Proving which of two geometries is lower: VN²⁺ at 1.80 Å (singlet), in 6-31G*

A. VN²⁺, with its nuclei 1.54 Å apart along z. We keep 8 electrons in 38 localized RHF/6-31G* orbitals, and freeze 20 core electrons. They are 4 filled, 6 empty valence and 28 outer. Its Hartree–Fock energy is −996.21338 hartree.

B. VN²⁺, with its nuclei 1.80 Å apart along z. We keep 8 electrons in 38 localized RHF/6-31G* orbitals, and freeze 20 core electrons. They are 4 filled, 6 empty valence and 28 outer. Its Hartree–Fock energy is −996.16151 hartree.

Each has a Hamiltonian H in its orbitals, defined by its integrals rounded to doubles. Let E(A) and E(B) be their lowest singlet energies, in this finite basis and not the continuum. They are in millihartree, each measured from its own Hartree–Fock energy as rounded above. Hartree–Fock means the solution that our iterations reach, which need not be the lowest. Bounds are proved, rounding errors included, and other numbers are only computed. The bounds on each energy are rounded outwards, and their sums and differences come from the printed numbers. A solve can stop short of its optimum, usually by under 0.1 millihartree, so two solves of the same program can differ slightly. We want the change in total energy from A to B, with the nuclei fixed. Hartree–Fock puts it at 51.87, so it is D = 51.87 + E(B) − E(A).

To gauge the correlation, we look at some of the strongest pair excitations, which move both electrons of a filled orbital i to an empty one a. Each couples to Hartree–Fock by K = (ia|ia) and lies Δ above it, so mixing in that one alone changes the energy by Δ/2 − √(Δ²/4 + K²).
A. Pair excitations: πx(V–N) → πx*(V–N) has K = 191 and Δ = 558, which give −59.1; σ(V–N) → σ*(V–N) has K = 165 and Δ = 1072, which give −24.8.
B. Pair excitations: πx(V–N) → πx*(V–N) has K = 162 and Δ = 594, which give −41.3; sp(N) → πy*(V–N) has K = 84 and Δ = 837, which give −8.3.

A lower bound L comes from a semidefinite program that writes H − L as a sum of squares, plus terms that vanish at this electron number and spin. The P, Q and G conditions supply the squares O†O in which O is a sum of terms a_p a_q (P), of terms a†_p a†_q (Q), or of terms a†_p a_q and a constant (G). The T2′ condition supplies (C + u)†(C + u) + (C + v)(C + v)†, whose three-body parts cancel. Here C is a sum of cubic terms a†_p a_q a_r, and u and v are sums of single annihilators. We use the doublet part of T2′, in which C has spin ½ and is a sum of terms E_pq a_r, where E_pq = a†_p↑ a_q↑ + a†_p↓ a_q↓. The dual program minimizes the energy over one- and two-electron density matrices that give the vanishing terms a zero mean and no allowed square a negative one. No real state need have these relaxed density matrices. A square's mean is a quadratic form in its coefficients, so each condition says that this form's matrix has no negative eigenvalue. To write it, we normal-order the terms with respect to Hartree–Fock, and count distinct products of spin-orbital operators as orthonormal.

Upper bounds come from selected-CI trial states. For each energy we try two or more choices of orbitals and starting point, suggested by a rough solve with T2′ in full, and keep the most promising.

Errors don't cancel when we bound each energy separately: a lower bound on D needs lower bounds on the energies that it adds and upper bounds on those that it subtracts. We first compute a series of bounds on each energy, from cheap to costly. To see which of them matter for D, we then start from the cheapest and bring in the others one at a time. Each step goes where the slack is, as judged from the bounds already in use. We estimate each energy as its trial state's plus the second-order perturbation correction, and a bound's slack as its distance from that estimate. If a lower bound passes the estimate, we measure the slack from that bound instead. Where a second-order correction has too many terms to sum, we estimate it from a random sample of them. Until the sign of D is proved, we aim to prove the sign of its present estimate. A lower bound is raised by allowing T2′ on more index triples pqr, with any u and v. Occupied means filled in Hartree–Fock, and outer orbitals are the empty ones beyond the valence shells. We give the lowest eigenvalue of that T2′ matrix at the previous lower bound's relaxed density matrices, in thousandths. A negative eigenvalue is a violation, and any above −0.05 is shown as 0.

We start with the smallest trial states, and the lower bounds from P, Q and G alone:
energy | determinants | in | upper bound | correction | estimate | lower bound
E(A) | 996 | natural orbitals | −321.52 | −154.12 | −475.64 | −473.91
E(B) | 3,000 | natural orbitals | −354.61 | −96.93 | −451.54 | −536.08
So D ≥ 51.87 − 536.08 + 321.52 = −162.69 and D ≤ 51.87 − 354.61 + 473.91 = 171.17, and we estimate D ≈ 75.97.

Step 1, aiming to prove D > 0. The slack that we can reduce is 152.39 above E(A) and 84.54 below E(B).
We take the next trial state for E(A), of about 10,000 determinants. Then E(A) ≤ −397.83, which gains 76.31, and the correction of −13.20 makes the estimate −411.03.
So D ≥ 51.87 − 536.08 + 397.83 = −86.38.

Step 2, aiming to prove D > 0. The slack that we can reduce is 13.20 above E(A) and 84.54 below E(B).
We take the next lower bound on E(B), which allows T2′ on the 608 triples with q and r occupied, where the lowest eigenvalue is −11.6. Then E(B) ≥ −531.18, which gains 4.90.
So D ≥ 51.87 − 531.18 + 397.83 = −81.48.

Step 3, aiming to prove D > 0. The slack that we can reduce is 13.20 above E(A) and 79.64 below E(B).
We take the next lower bound on E(B), which allows T2′ on the 9400 triples with at most one outer index, where the lowest eigenvalue is −95.4. Then E(B) ≥ −465.93, which gains 65.25.
So D ≥ 51.87 − 465.93 + 397.83 = −16.23.

Step 4, aiming to prove D > 0. The slack that we can reduce is 13.20 above E(A) and 14.39 below E(B).
We take the next lower bound on E(B), which allows T2′ on all 54872 triples, where the lowest eigenvalue is −4.2. Then E(B) ≥ −456.82, which gains 9.11.
So D ≥ 51.87 − 456.82 + 397.83 = −7.12.

Step 5, aiming to prove D > 0. The slack that we can reduce is 13.20 above E(A).
We take the next trial state for E(A), of about 50,000 determinants. Then E(A) ≤ −406.31, which gains 8.48, and the correction of −4.42 makes the estimate −410.73.
So D ≥ 51.87 − 456.82 + 406.31 = 1.36.

That proves that A lies below B. We go on to narrow the interval.

Step 6. The slack that we can reduce is 63.18 below E(A), 4.42 above E(A) and 96.93 above E(B).
We take the next trial state for E(B), of about 30,000 determinants. Then E(B) ≤ −419.11, which gains 64.50, and the correction of −13.26 makes the estimate −432.37.
So D ≤ 51.87 − 419.11 + 473.91 = 106.67.

Step 7. The slack that we can reduce is 63.18 below E(A), 4.42 above E(A) and 13.26 above E(B).
We take the next lower bound on E(A), which allows T2′ on the 608 triples with q and r occupied, where the lowest eigenvalue is −13.8. Then E(A) ≥ −465.38, which gains 8.53.
So D ≤ 51.87 − 419.11 + 465.38 = 98.14.

Step 8. The slack that we can reduce is 54.65 below E(A), 4.42 above E(A) and 13.26 above E(B).
We take the next lower bound on E(A), which allows T2′ on the 9400 triples with at most one outer index, where the lowest eigenvalue is −34.9. Then E(A) ≥ −423.39, which gains 41.99.
So D ≤ 51.87 − 419.11 + 423.39 = 56.15.

Step 9. The slack that we can reduce is 12.66 below E(A), 4.42 above E(A) and 13.26 above E(B).
We take the next trial state for E(B), of about 600,000 determinants. Then E(B) ≤ −431.22, which gains 12.11, and the correction of −1.07 makes the estimate −432.29.
So D ≤ 51.87 − 431.22 + 423.39 = 44.04.

Step 10. The slack that we can reduce is 12.66 below E(A), 4.42 above E(A) and 1.07 above E(B).
We take the next lower bound on E(A), which allows T2′ on all 54872 triples, where the lowest eigenvalue is −3.3. Then E(A) ≥ −415.72, which gains 7.67.
So D ≤ 51.87 − 431.22 + 415.72 = 36.37.

Step 11. The slack that we can reduce is 4.42 above E(A) and 1.07 above E(B).
We take the next trial state for E(A), of about 250,000 determinants. Then E(A) ≤ −409.64, which gains 3.33, and the correction of −1.22 makes the estimate −410.86.
So D ≥ 51.87 − 456.82 + 409.64 = 4.69.

Step 12. The slack that we can reduce is 1.22 above E(A) and 1.07 above E(B).
We take the next trial state for E(A), of about 1.2 million determinants. Then E(A) ≤ −410.64, which gains 1.00, and the correction of −0.23 makes the estimate −410.87.
So D ≥ 51.87 − 456.82 + 410.64 = 5.69.

Step 13. The slack that we can reduce is 0.23 above E(A) and 1.07 above E(B).
We take the next trial state for E(B), of about 2.3 million determinants. Then E(B) ≤ −432.06, which gains 0.84, and the correction of −0.22 makes the estimate −432.28.
So D ≤ 51.87 − 432.06 + 415.72 = 35.53.

Step 14. The slack that we can reduce is 0.23 above E(A).
We take the next trial state for E(A), of about 2.1 million determinants. Then E(A) ≤ −410.75, which gains 0.11, and the correction of −0.13 makes the estimate −410.88.
So D ≥ 51.87 − 456.82 + 410.75 = 5.80.

In the end 5.80 ≤ D ≤ 35.53, which is about 3.6 to 22.3 kcal/mol. The estimated slack that remains is 29.38 in the lower bounds and 0.35 in the upper bounds.